The saturation field of the spin-½ XXZ two-leg ladder

Each cell n ∈ ℤ has spins aₙ and bₙ of length ½ (ħ = 1), and

H = H₀ − h Sᶻ_total, with H₀ = Σₙ [−(aˣₙaˣₙ₊₁ + aʸₙaʸₙ₊₁) − (bˣₙbˣₙ₊₁ + bʸₙbʸₙ₊₁) − 2 (aᶻₙaᶻₙ₊₁ + bᶻₙbᶻₙ₊₁) + aˣₙbˣₙ + aʸₙbʸₙ + 2 aᶻₙbᶻₙ].

Bracket h_sat, the least h at which the polarized state is a ground state.

Bounds, and their ratios to the one-magnon threshold h₁, are rounded outwards (lower ones down, upper ones up). Those ratios and the excesses come from the printed numbers.

The polarized state has ⟨H₀⟩ = −2 × 2 × 1/4 + 2 × 1/4 = −0.5 per cell. A magnon (one spin lowered by a step) of momentum k costs an eigenvalue of h + T, where the Hermitian matrix T has

T_aa = 1 − cos k, T_bb = 1 − cos k, T_ab = 0.5.

With u = cos k, det(h + T) = (h − u + 1.5)(h − u + 0.5). This is (h − 0.5)(h + 0.5) at k = 0 and (h + 1.5)(h + 2.5) at k = π. Over all k, the largest root in h occurs at k = 0. Below it a magnon lowers the energy, so h_sat ≥ h₁ = 0.5, where det(h + T) = (u − 2)(u − 1).

For each spin let ν = ½ − Sᶻ and β = S⁺. Then, summing the quadratic form over sites, H = const + β†(h + T)β + V, with

V = Σₙ [−2 [ν(aₙ)ν(aₙ₊₁) + ν(bₙ)ν(bₙ₊₁)] + 2 ν(aₙ)ν(bₙ)].

At h = 0.5, with |A|² = A†A, β†(h + T)β = Σₙ [(1/2) |a⁺ₙ − a⁺ₙ₊₁|² + (1/2) |b⁺ₙ − b⁺ₙ₊₁|² + (1/2) |a⁺ₙ + b⁺ₙ|²]. Magnons attract through ν(aₙ)ν(aₙ₊₁) and ν(bₙ)ν(bₙ₊₁), so h₁ might not suffice.

N magnons that change H₀ by E prove h_sat ≥ −E/N. Each row below limits the span from the first magnon to the last, in sites ordered a₁, b₁, a₂, …, which cramps the larger N.

N | greatest span | states | momentum | mean span | h_sat ≥ | above h₁?
2 | 48 | 96 | 0 | 3.8 | 0.5663 | yes
3 | 24 | 552 | 0 | 5.3 | 0.6443 | yes
4 | 16 | 1120 | 0 | 6.9 | 0.7160 | yes
5 | 12 | 990 | 0 | 8.4 | 0.7687 | yes
6 | 12 | 1584 | 0 | 10.2 | 0.8014 | yes

The six magnons favour a₁a₂a₃a₄a₅a₆ (33%), b₁b₂b₃b₄b₅b₆ (33%) and b₁a₂a₃a₄a₅a₆ (2.9%), with the rest spread over other configurations. A matrix-product state of bond dimension 16 has ⟨H₀⟩ ≤ −1.56968 and ⟨Sᶻ⟩ ≥ −0.00001 per cell, which gives h_sat ≥ (−0.5 + 1.56968)/(1 + 0.00001) ≥ 1.0696.

From above, H is the sum of the translates of

K = −(aˣ₁aˣ₂ + aʸ₁aʸ₂) − (bˣ₁bˣ₂ + bʸ₁bʸ₂) − 2 (aᶻ₁aᶻ₂ + bᶻ₁bᶻ₂) + (1/2) (aˣ₁bˣ₁ + aʸ₁bʸ₁ + aˣ₂bˣ₂ + aʸ₂bʸ₂) + aᶻ₁bᶻ₁ + aᶻ₂bᶻ₂ − h[(1/2) (aᶻ₁ + aᶻ₂ + bᶻ₁ + bᶻ₂)],

whose polarized state lies below all its states with 1, 2, 3 and 4 magnons beyond h ≈ 0.500, 1.1375, 0.167 and 0.000, so h_sat ≤ 1.138. Longer runs of sites, and added terms that cancel between translates, give these upper bounds:

best cluster tried of each length | equal shares | best terms added | excess over 1.0696 | time
a₁…b₂ | 1.138 | 1.138 | 6.4% | 0.03 s
a₁…a₃ | 1.150 | 1.088 | 1.7% | 0.05 s
a₁…b₃ | 1.099 | 1.088 | 1.7% | 0.06 s
a₁…a₄ | 1.117 | 1.0757 | 0.57% | 0.09 s
a₁…b₄ | 1.087 | 1.0757 | 0.57% | 0.2 s
a₁…a₅ | 1.107 | 1.0720 | 0.22% | 2 s

So 1.0696 ≤ h_sat ≤ 1.0720, which is 2.1 to 2.2 times h₁. The lower bound comes from the matrix-product state, and the upper from the row a₁…a₅, by separate certificates that are not printed.

With coupling g on aᶻₙbᶻₙ, and 2, 3 and 4 magnons kept within spans of only 32, 16 and 10 sites, which can understate or hide their binding:

g | h₁ | reached at | from 2 to 4 magnons | best upper bound on a₁…b₄
3 | 1 | k = 0 | 1.2029 (N = 4) | 1.5744
4 | 1.5 | k = 0 | 1.7007 (N = 4) | 2.0734
6 | 2.5 | k = 0 | 2.6979 (N = 4) | 3.0722